Boundary terms in a cluster bound for the extended Hubbard model on a two-dimensional net with four-rings, hexagons and four sites per cell at n = 1

Spin-½ electrons move on an infinite two-dimensional lattice with sites A, B, C and D in each cell. Each cell's bonds, with the far end's cell offset in brackets, are of three types:
  α: A–C, B–D
  β: A–D, B–C, B–C(1,1), D–A(1,1)
  γ: C–D(0,1)
Coordination numbers are 3 for A and B, and 4 for C and D.

  H = Σ_bonds [−t T_ij + V q_i q_j] + Σ_sites (U/2) q_i²,

with T_ij = Σ_σ (c†_iσ c_jσ + h.c.) and q_i = n_i − 1. Here t = 1, V = 0.5 and U = 1. There is n = 1 electron per site, and e is the ground-state energy per site.

Take the cluster B00 D00 A11 B11 C11 D12, with sites numbered 1 to 6 in that order. Sites are named by position, so B10 is site B of cell (1,0). Which equalities between the means of equivalent operators raise its lower bound on e most, starting from equal weights?

Bounds are rounded outwards (lower ones down, upper ones up). Gaps and percentages come from the printed numbers.

Averaging a ground state over the lattice's symmetries keeps its energy and gives equivalent terms equal means. The equivalent sites are A ~ B and C ~ D. So if a cluster operator h has the same total coefficient, for each type of term, as one cell of H, then 4e = ⟨h⟩, which is at least the lowest level λ of h over all sectors of particle number and Sᶻ. Particle–hole symmetry makes a chemical potential unnecessary. A cluster's means refer to the lowest state of h, or to a mixture if there are several. The cluster has the bonds α 12 35, β 15 23 45, γ 56. Equal weights give
  h = −(T_12 + T_35 + T_56) − (4/3)(T_15 + T_23 + T_45) + (1/3)(q_1² + q_2² + q_3² + q_4² + q_5² + q_6²) + 0.5(q_1 q_2 + q_3 q_5 + q_5 q_6) + (2/3)(q_1 q_5 + q_2 q_3 + q_4 q_5),
and e ≥ −1.8263. The largest sector has 400 states. Some of the means that should agree are (uncertified)
  q_1² 0.292, q_3² 0.448, q_4² 0.395;
  q_2² 0.504, q_5² 0.510, q_6² 0.219;
  T_12 0.793, T_35 0.320;
  q_1 q_2 −0.100, q_3 q_5 −0.042;
  T_15 0.925, T_23 1.675, T_45 1.433;
  q_1 q_5 −0.121, q_2 q_3 −0.356, q_4 q_5 −0.266.

Upper bounds come from trial states. Uncorrelated sites, filled at random so as to minimize just the on-site terms, have energy 0. A Hartree–Fock state in a doubled cell (densities that differ by up to 0.89 on equivalent sites) gives e ≤ −1.4052. Separate strips holding 13/14 of the bonds, in matrix-product states of bond dimension 50, give e ≤ −1.2684. A gap is the distance from a lower bound to −1.4052, relative to the energy 1.4052 gained over the uncorrelated sites.

If operators F and G are equivalent in the lattice, a multiple of F − G may be added to h, and the best one forces ⟨F⟩ = ⟨G⟩. We write X_ij = Σ_σ (c†_iσ c_jσ + h.c.)(n_i,−σ − ½), Y_ij = Σ_σ (c†_iσ c_jσ + h.c.)(n_i,−σ − n_j,−σ)² and R_kij = c†_k↑ c†_k↓ (c_i↓ c_j↑ + c_j↓ c_i↑) + h.c. For the five types of operator whose means disagree most, among simple ones on up to three orbitals, imposing just the most violated relation gives
  Y_23 − Y_15, with mean 0.861: e ≥ −1.7626;
  T_23 − T_15, with mean 0.750: e ≥ −1.7562;
  T_12 − T_35, with mean 0.473: e ≥ −1.8114;
  q_5² T_23 − q_2² T_15, with mean 0.388: e ≥ −1.7939;
  Y_12 − Y_35, with mean 0.323: e ≥ −1.8138.
Each step below makes such trials and keeps the best, reoptimizing all coefficients. An arrow is a translation, and ~ another symmetry.
step | F | G | their sites | ⟨F⟩, ⟨G⟩ before | both after | lower bound | its rise as a share of the starting gap
1 | T_23 | T_15 | D00 A11 ~ B00 C11 | 1.675, 0.925 | 1.162 | −1.7562 | 17%
2 | T_12 | T_35 | B00 D00 ~ A11 C11 | 1.150, 0.370 | 0.638 | −1.7114 | 11%
3 | q_5² | q_6² | C11 ~ D12 | 0.509, 0.177 | 0.509 | −1.6920 | 4.6%
4 | Y_23 | Y_45 | D00 A11 ~ B11 C11 | 1.080, 0.681 | 0.850 | −1.6823 | 2.3%
5 | q_2 T_13 | q_5 T_34 | D00 B00 A11 ~ C11 A11 B11 | −0.097, −0.192 | −0.175 | −1.6799 | 0.6%
6 | X_13 | X_34 | B00 A11 ~ A11 B11 | 0.108, −0.048 | 0.029 | −1.6768 | 0.7%
7 | X_64 | X_61 | D12 B11 ~ D12 B00 | 0.082, −0.105 | 0.022 | −1.6760 | 0.2%
8 | R_213 | R_534 | D00 B00 A11 ~ C11 A11 B11 | 0.312, 0.214 | 0.239 | −1.6737 | 0.5%
9 | q_3 T_16 | q_3 T_46 | A11 B00 D12 ~ A11 B11 D12 | 0.006, −0.127 | −0.034 | −1.6723 | 0.3%

At step 4 the largest mismatch, 0.520 between q_3 T_46 and q_3 T_16, would have gained 0.0011, against 0.0097 for the one kept. Steps 4, 5, 6, 7, 8 and 9 bring in operators that h did not contain. Rounded to three decimals, the final certificate adds to h
  0.716(T_23 − T_15) + 0.616(T_12 − T_35) + 0.284(q_5² − q_6²) + 0.275(Y_23 − Y_45) + 0.337(q_2 T_13 − q_5 T_34) + 0.174(X_13 − X_34) + 0.048(X_64 − X_61) + 0.172(R_213 − R_534) + 0.06(q_3 T_16 − q_3 T_46).
With 0, 1, 2, … electrons the lowest levels are about 5.50, 0.06, −4.84, −6.14, −6.689, −6.686, −6.689, −6.686, −6.689, −6.14, −4.84, 0.06, 5.50. The proved minimum gives e ≥ −6.6892/4 = −1.6723.

Optimizing the weights of H's terms imposes 10 relations and gives −1.6753. Whole families, with S_i the spin at i, P_ij = c†_i↑ c†_i↓ c_j↓ c_j↑ + h.c. and S_ij = ½ c†_i σ c_j + h.c. (σ being the Pauli matrices), add to that:
family | more relations | lower bound | share of that gap closed
+ q_i q_j | 2 | −1.6700 | 2.0%
+ q_k² S_i·S_j | 18 | −1.6702 | 1.9%
+ q_k T_ij | 9 | −1.6720 | 1.2%
+ q_i² q_j² | 5 | −1.6730 | 0.9%
+ S_k·S_ij | 9 | −1.6740 | 0.5%
+ P_ij | 5 | −1.6741 | 0.4%
+ X_ij | 7 | −1.6742 | 0.4%
+ R_kij | 9 | −1.6744 | 0.3%
+ q_k² T_ij | 9 | −1.6744 | 0.3%
+ S_i·S_j | 5 | −1.6744 | 0.3%
+ Y_ij | 3 | −1.6750 | 0.1%
+ the families on up to two orbitals together | 27 | −1.6661 | 3.4%
+ the families on up to three orbitals together | 81 | −1.6636 | 4.3%
The first eight families' largest mismatches at the optimized weights are q_1 q_6 0.150 against q_4 q_6 0.078; q_3² S_1·S_6 0.025 against q_3² S_4·S_6 0.011; q_6 T_34 0.046 against q_6 T_13 −0.178; q_1² q_6² 0.254 against q_4² q_6² 0.230; S_6·S_34 0.008 against S_6·S_13 −0.090; P_34 −0.005 against P_13 −0.039; X_31 0.101 against X_34 0.005; R_413 −0.007 against R_134 −0.039.
The last row took 5 s from a warm start, and the nine chosen relations reach 95% of its gain over their starting point.

The gap 0.2584 of the best bound splits among the terms of H by the difference of their uncertified means:
term | coefficient per site | mean in the bound | in the best trial state | part of the gap
q_i² on A and B | 0.25 | 0.491 | 0.600 | 0.027
q_i² on C and D | 0.25 | 0.505 | 0.560 | 0.014
T_ij on α bonds | −0.5 | 0.804 | 0.641 | 0.082
q_i q_j on α bonds | 0.25 | −0.149 | −0.206 | −0.014
T_ij on β bonds | −1 | 1.169 | 0.973 | 0.196
q_i q_j on β bonds | 0.5 | −0.222 | −0.273 | −0.026
T_ij on γ bonds | −0.25 | 0.713 | 0.759 | −0.012
q_i q_j on γ bonds | 0.125 | −0.120 | −0.191 | −0.009

Result: −1.6636 ≤ e ≤ −1.4052, a gap of 18%. The lower bound comes from adding the families on up to three orbitals together, by a separate certificate that is not shown.